Ground-state bootstrap of coupled anharmonic modes

On the whole of ℝ², with ħ = 1, H = ½(p_x² + p_y²) + V and
  V = 0.1x⁴ + 0.1y⁴ + 0.5x²y².
Bound the ground energy E₀ on both sides.

Bounds, including derived ones, are rounded outwards (lower ones down, upper ones up). Widths and growth factors come from the printed numbers, and keep two significant digits.

The ground state is invariant under y → −y, x → −x and (x, y) → (y, x). The partial derivatives of V are
  V_x = 0.4x³ + xy²
  V_y = x²y + 0.4y³
Stationarity, ⟨[H, O]⟩ = 0, gives
  O = xp_x: ⟨p_x²⟩ = 0.4⟨x⁴⟩ + ⟨x²y²⟩
So E₀ = ⟨ε⟩, with ε = 0.3x⁴ + 1.5x²y² + 0.3y⁴.

Every state has ⟨O†O⟩ ≥ 0, and the ground state also has ⟨O†[H, O]⟩ ≥ 0, as O cannot lower its energy. For O = ∂_x + W, with a polynomial W, these are ⟨P⟩ ≥ 0 and ⟨N⟩ ≥ 0, where
  P = xV_x + W² − W_x, N = ½V_xx − 2WV_x + 0.5|∇W|², and likewise in the other variables.

From below:
  O = ∂_x + 0.7x: P₁ = 0.4x⁴ + x²y² + 0.49x² − 0.7
  O = ∂_y + 0.7y: P₂ = x²y² + 0.4y⁴ + 0.49y² − 0.7
  ε − 0.5P₁ − 0.5P₂ = 0.1x⁴ + 0.5x²y² + 0.1y⁴ − 0.245x² − 0.245y² + 0.7
This equals 0.54 + 0.302x²y² + vᵀGv, where the positive pivots of G's Gaussian elimination show that it is a sum of squares:
  v = (y², x², 1), G = [0.1, 0.099, −0.1225; 0.099, 0.1, −0.1225; −0.1225, −0.1225, 0.16], pivots ≈ 0.10, 0.0020, 0.0092
Hence E₀ ≥ 0.54.

From above:
  O = ∂_x + 1.4x: N₃ = −1.12x⁴ − 2.8x²y² + 0.6x² + 0.5y² + 0.98
  O = ∂_y + 1.4y: N₄ = −2.8x²y² − 1.12y⁴ + 0.5x² + 0.6y² + 0.98
  −ε − 0.4N₃ − 0.4N₄ = 0.148x⁴ + 0.74x²y² + 0.148y⁴ − 0.44x² − 0.44y² − 0.784
This equals −1.12 + 0.45x²y² + vᵀGv:
  v = (y², x², 1), G = [0.148, 0.145, −0.22; 0.145, 0.148, −0.22; −0.22, −0.22, 0.336], pivots ≈ 0.15, 0.0059, 0.0056
Hence E₀ ≤ 1.12.

From below:
  O = ∂_x + 0.66x + 0.12x³ + 0.3xy²: P₅ = 0.0144x⁶ + 0.072x⁴y² + 0.09x²y⁴ + 0.5584x⁴ + 1.396x²y² + 0.0756x² − 0.3y² − 0.66
  O = ∂_x + 0.66x + 0.12x³ + 0.3xy²: N₆ = −0.096x⁶ − 0.48x⁴y² − 0.6x²y⁴ − 0.4632x⁴ − 1.032x²y² + 0.045y⁴ + 0.8376x² + 0.698y² + 0.2178
  O = ∂_y + 0.66y + 0.3x²y + 0.12y³: P₇ = 0.09x⁴y² + 0.072x²y⁴ + 0.0144y⁶ + 1.396x²y² + 0.5584y⁴ − 0.3x² + 0.0756y² − 0.66
  O = ∂_y + 0.66y + 0.3x²y + 0.12y³: N₈ = −0.6x⁴y² − 0.48x²y⁴ − 0.096y⁶ + 0.045x⁴ − 1.032x²y² − 0.4632y⁴ + 0.698x² + 0.8376y² + 0.2178
  ε − 0.603P₅ − 0.0905N₆ − 0.603P₇ − 0.0905N₈ = 0.0000048x⁶ + 0.000054x⁴y² + 0.000054x²y⁴ + 0.0000048y⁶ + 0.0011319x⁴ + 0.003216x²y² + 0.0011319y⁴ − 0.0036586x² − 0.0036586y² + 0.7565382
This equals 0.7532 + 0.001x²y² + Σ vᵀGv:
  v = (y², x², 1), G = [0.0011319, 0.001108, −0.0018293; 0.001108, 0.0011319, −0.0018293; −0.0018293, −0.0018293, 0.0033382], pivots ≈ 0.0011, 4.7×10⁻⁵, 3.5×10⁻⁴
  v = (xy², x³), G = [0.000064, −0.000003; −0.000003, 0.0000048], pivots ≈ 6.4×10⁻⁵, 4.7×10⁻⁶
  v = (y³, x²y), G = [0.0000048, −0.000005; −0.000005, 0.00006], pivots ≈ 4.8×10⁻⁶, 5.5×10⁻⁵
Hence E₀ ≥ 0.7532.

Give weight 1 to x and y and weight 2 to each momentum. Both conditions, for all O up to a total weight, and stationarity, for products of two such O, form a semidefinite program in the moments. Its least and greatest ⟨H⟩ bound E₀, and its duals are checked exactly. The width between the bounds is relative to the zero-point energy, E₀ − min V ≈ 0.760.

constraints | free moments | lower | upper | width | seconds
⟨V⟩ with position moments only | 3 | 0 | none | — | 0.03
weight 2, without ⟨O†[H, O]⟩ ≥ 0 | 3 | 0.552 | none | — | 0.02
weight 2 (8 operators) | 3 | 0.552 | 1.085 | 0.70 | 0.06
weight 3 (16 operators) | 6 | 0.7580 | 0.785 | 0.036 | 0.09
weight 4 (30 operators) | 10 | 0.7601027 | 0.76053 | 5.6×10⁻⁴ | 0.1
weight 5 (50 operators) | 15 | 0.760112210 | 0.76011277 | 7.4×10⁻⁷ | 0.2
weight 6 (80 operators) | 21 | 0.760112229 | 0.760112234 | 6.6×10⁻⁹ | 0.4

Trial states give E₀ ≤ 0.7693 (Hartree product) and E₀ ≤ 0.760112230 (44 oscillator states a variable). The bootstrap's upper bound passes the first at weight 4.

With constraints left out at weight 4, each bound's distance from the opposite end of the best interval, [0.760112229, 0.760112230], grows by the factor in brackets:

restriction | lower | upper
momenta appear in no product | 0.7550 (×540) | 1.085 (×780)
no O above weight 2 mixes variables | 0.7511 (×950) | 0.804 (×110)
⟨O†O⟩ only without momenta | 0.571 (×20000) | 0.820 (×140)
⟨O†[H, O]⟩ ≥ 0 only to weight 3, stationarity kept | 0.7580 (×220) | 0.785 (×60)
⟨O†O⟩ only to weight 3 | 0.7581 (×210) | 0.7680 (×19)

The same constraints bound other means. The further columns are uncertified.

mean of | certified at weight 4 | a loose optimum at weight 2, without ⟨O†[H, O]⟩ ≥ 0 | Hartree product state
x² | [0.5029, 0.5043] | 0.68 | 0.49
x²y² | [0.2185, 0.2200] | 0 within 10⁻⁴ | 0.24
x⁴ | [0.7176, 0.7207] | 0.92 | 0.68
p_x² | [0.50673, 0.50702] | 0.37 | 0.51

The covariance of x² and y² is in [−0.0359, −0.0329], so they are anticorrelated. O = x − 0.03x³ − 0.07xy² has zero mean, ⟨O[H, O]⟩ ≤ 0.4278 and ⟨O²⟩ ≥ 0.433, so E₁ − E₀ ≤ 0.988 (diagonalization gives 0.984). The variance of x is at least 0.502, so the dipole sum rule makes its polarizability at least 4 × 0.502² ≥ 1.008.